The low levels of the bare nuclei of NeH₂⁺ with one electron, NeH₂¹¹⁺

Nuclei 1–3, of charges 10, 1, 1, are fixed on the z axis at 0, 2.25 and 4.35. An electron in ℝ³, at distances r₁, r₂, r₃ from them, has H = −½Δ − 10/r₁ − 1/r₂ − 1/r₃ in atomic units. Which levels lie below −6.48, and in what order?

Bounds are rounded outwards (lower ones down, upper ones up), with the filled levels and the nuclear repulsion rounded down. Gaps come from the printed bounds.

The point group is C∞v, and no two sites are equivalent. Sectors with axial angular momentum 0, 1, 2 are σ, π, δ; π is 2-fold. The second level of σ is called 2σ. One s orbital on each of the 3 sites spans 3×σ, and the 9 p orbitals span 3×σ and 3×π.

Charge 10 alone has shells at −50, −25/2 and −50/9, and the others add −0.674 at its site. First-order perturbation theory within each shell is uncertified, and its states, described in brackets, needn't resemble the true ones. Matched to each sector's levels by rank, it puts 1σ (1s) near −50.67, 2σ (mostly 2p) near −13.26, 1π (2p) near −13.17, 3σ (mostly 2s) near −13.10 and 4σ (an n = 3 hybrid) near −6.547.

By Birman–Schwinger, the levels below −(3.6)²/2 are as many as the eigenvalues above 3.6 of Σ ZᵢPᵢₙ/n, where Zᵢ is site i's charge and Pᵢₙ projects on its shell n of Sturmians (hydrogen orbitals with exponent 3.6) in the inner product of −½Δ + 6.48. Past shell N, replacing 1/n by 0 can only lower that count, and by 1/(N+1) only raise it. The larger count is finite once 12/(N+1) < 3.6, from N = 3 on. Interval arithmetic gives these numbers of levels in each sector, and of states in all:
N | σ | π | others | states | time
2 | ≥3 | ≥1 | ≥0 | ≥5 | 20 ms
3 | 3–8 | 1–3 | 0–1 | 5–16 | 40 ms
4 | 3–6 | 1–3 | 0–1 | 5–14 | 50 ms
6 | 3–6 | 1–3 | 0–1 | 5–14 | 50 ms
8 | 3–4 | 1–2 | 0 | 5–8 | 70 ms
12 | 4 | 1 | 0 | 6 | 0.2 s
Once angular momentum 3 has no level, the centrifugal term empties all higher ones. So exactly 6 states, not counting spin, lie below −6.48.

Moving the exponent from 3.6 until a count changes encloses each level E.
level | N=4 (0.1 s) | N=8 (0.2 s) | N=20 (1.9 s) | functions | last gap/(−E)
1σ | [−54.1, −49.9] | [−52.3, −50.0] | [−51.04, −50.28] | 630 | 2%
2σ | [−14.6, −12.5] | [−13.75, −12.90] | [−13.36, −13.16] | 630 | 2%
3σ | [−14.6, −12.5] | [−13.7, −12.6] | [−13.20, −12.99] | 630 | 2%
4σ | [−7.19, −6.15] | [−6.78, −6.45] | [−6.629, −6.558] | 630 | 1%
1π | [−14.6, −12.5] | [−13.7, −12.6] | [−13.23, −13.05] | 570 | 1%
Of 4 pairs of levels in different sectors, these columns order 2, 2 and 2. N = 20 proves 1σ < (2σ, 1π, 3σ, not fully ordered) < 4σ.

The counts are also what Lehmann's method needs. If (H−λ)(H+6.48) is negative on the span of m independent trial functions of a sector, the top m of its counted levels lie above λ. With Ritz's upper bounds, even-tempered s, p, d and f Gaussians of that symmetry give
1σ in [−50.6760, −50.6742], 2σ in [−13.2584, −13.2564], 3σ in [−13.1073, −13.1049] and 4σ in [−6.72, −6.59] (186 functions, 5.3 s);
1π in [−13.1700, −13.1685] (84 functions, 2.7 s).
Taking the better of each pair of bounds, 1σ < 2σ < 1π < 3σ < 4σ.

The first excitation, to 2σ, costs between 37.4 and 37.5. Among the pairs of levels in different sectors that the first-order estimate orders, these bounds confirm 4 and reverse none. With 11 electrons, as in NeH₂⁺ at this fixed geometry, dropping their repulsion and filling these levels bounds the total energy below by −2(50.68) − 2(13.26) − 4(13.17) − 2(13.11) − (6.629) + 7.219 (nuclear repulsion) ≥ −206.2.

With all lengths times 0.5, N = 20 gives 1σ in [−51.50, −51.13], 2σ in [−14.263, −14.182], 1π in [−13.819, −13.779], 3σ in [−13.65, −13.53] and 4σ in [−8.103, −8.071]. So these levels have the same order at both sizes.